An acceptor in a cubic valence band under uniaxial strain

The Luttinger parameters are γ₁ = 1, γ₂ = 0.05 and γ₃ = 0.3. With spin-3/2 matrices J, in effective atomic units, H = 0.5625p² − 0.05Σ_a p_a²J_a² − 0.3Σ_(a<b) p_ap_b(J_aJ_b + J_bJ_a) − 0.25J_z² − 1/r. Enclose E, the lowest level with F_z = L_z + J_z ≡ 3/2 mod 4 and odd parity, in the 3D continuum.

Bounds, including intermediate ones, are rounded outwards (lower ones down, upper ones up). Gaps and percentages come from the printed numbers.

The bands' inverse masses are 0.9 and 1.1 along [001], and 0.4 and 1.6 along [111]. At p = 0 the states J_z = 3/2, 1/2, −1/2, −3/2 have energies −0.5625, −0.0625, −0.0625 and −0.5625, so the lowest edge is E₀ = −0.5625. The kinetic energy is ½p·Gp for a 12×12 matrix G, whose symmetric choice has eigenvalues 0.08902 (×4), 1.011 (×4), 1.8 (×2) and 2 (×2). The momenta commute, so −0.48iε_abc J_c + 0.33iε_abc J_c³ can be added to G_ab for free, which makes them 0.3957 (×4), 0.4080 (×4), 1.90125 (×2) and 2.49125 (×2).

The kinetic energy is at least 0.1975p², and the sector's lowest Coulomb level has n = 2, so E ≥ −1/(2·0.395·2²) − 0.5625 ≥ −0.8790. From above, the trial function r e^(−λr) with nℓ, m, spin = 2p, 0, 3/2 has ⟨H⟩ = 0.48λ² − 0.5λ − 0.5625, and λ = 0.52 gives E ≤ −0.6927.

To prove E ≥ ε, show that H − ε has no negative eigenvalue. For a share t of the kinetic energy, write H − ε = [t(p² + λ²)/2 − 1/r] + W. The bracket is diagonal in the Sturmians, which are Coulomb functions with the common exponent λ and ⟨1/r⟩ = 1. Its entries are tλn − 1, with n = radial nodes + ℓ + 1, so only the first few are negative. W is a sum of squares ‖Xψ‖². Projecting each Xψ on a few Sturmians can only lower it, and leaves a finite matrix (Bazley–Fox).

Now every square is projected on n ≤ N + 1 and ℓ ≤ max ℓ + 1. The upper bound is Rayleigh–Ritz's on n ≤ N, with its own λ, and both are checked in interval arithmetic.
N | max ℓ | functions | λ | t | lower | upper | gap/binding | seconds, given λ
2 | 1 | 3 | 1 | 0.38 | −0.754 | −0.696 | 0.39 | 0.2
3 | 2 | 6 | 0.9 | 0.38 | −0.7170 | −0.7001 | 0.11 | 0.1
4 | 3 | 16 | 0.9 | 0.36 | −0.7119 | −0.7076 | 0.029 | 0.2
6 | 5 | 47 | 1.2 | 0.2 | −0.70986 | −0.70925 | 0.0042 | 0.2
8 | 6 | 89 | 1.2 | 0.2 | −0.709549 | −0.709409 | 9.5e-4 | 0.2
11 | 7 | 212 | 1.5 | 0.13 | −0.709479 | −0.7094601 | 1.3e-4 | 0.4
15 | 8 | 356 | 1.5 | 0.13 | −0.7094676 | −0.7094637 | 2.7e-5 | 0.8
19 | 9 | 690 | 2 | 0.073 | −0.70946548 | −0.70946488 | 4.1e-6 | 2
The binding energy obeys 0.14696488 ≤ E₀ − E ≤ 0.14696548, and relative gaps use its lower end. The earlier lower bound falls short of the best upper one by 115% (G's least eigenvalue).

At N = 11 and ε = −0.709479, W = ½p·(G − 0.13)p + diag(0.000729, 0.500729, 0.500729, 0.000729).

Keeping only the lowest angular momenta, at N = 11 and the same λ, with t searched afresh:
max ℓ | its weight in ψ at N = 19 (uncertified) | lower | upper
1 | 0.9879 | −0.771 | −0.7006
3 | 0.0115 | −0.70993 | −0.70911
5 | 5.9e-4 | −0.709516 | −0.709440

The best Ritz function's moments (uncertified), with the first trial's in brackets, are ⟨1/r⟩ ≈ 0.325 (0.260), ⟨r⟩ ≈ 3.98 (4.81), ⟨p²⟩ ≈ 0.440 (0.270), ⟨J_z⟩ ≈ 1.40 (1.50) and ⟨J_z²⟩ ≈ 2.19 (2.25).

Other levels, bounded the same way:
sector | level | lower | upper | level − E ≥ | ≤
F_z ≡ 3/2 mod 4, even | 1 | −1.15943 | −1.15906 | −0.44997 | −0.44959
F_z ≡ 1/2 mod 4, even | 1 | −0.7813 | −0.7794 | −0.0719 | −0.0699
F_z ≡ 1/2 mod 4, odd | 1 | −0.70167 | −0.70166 | 0.00779 | 0.00781

Varying the coefficient of J_z²:
coefficient of J_z² | E₀ | binding at least | at most
0 | 0 | 0.22546 | 0.22549
−0.125 | −9/32 | 0.16136 | 0.16137
−0.25 | −0.5625 | 0.14696 | 0.14697
−0.5 | −1.125 | 0.13895 | 0.13897
−1 | −2.25 | 0.13479 | 0.13481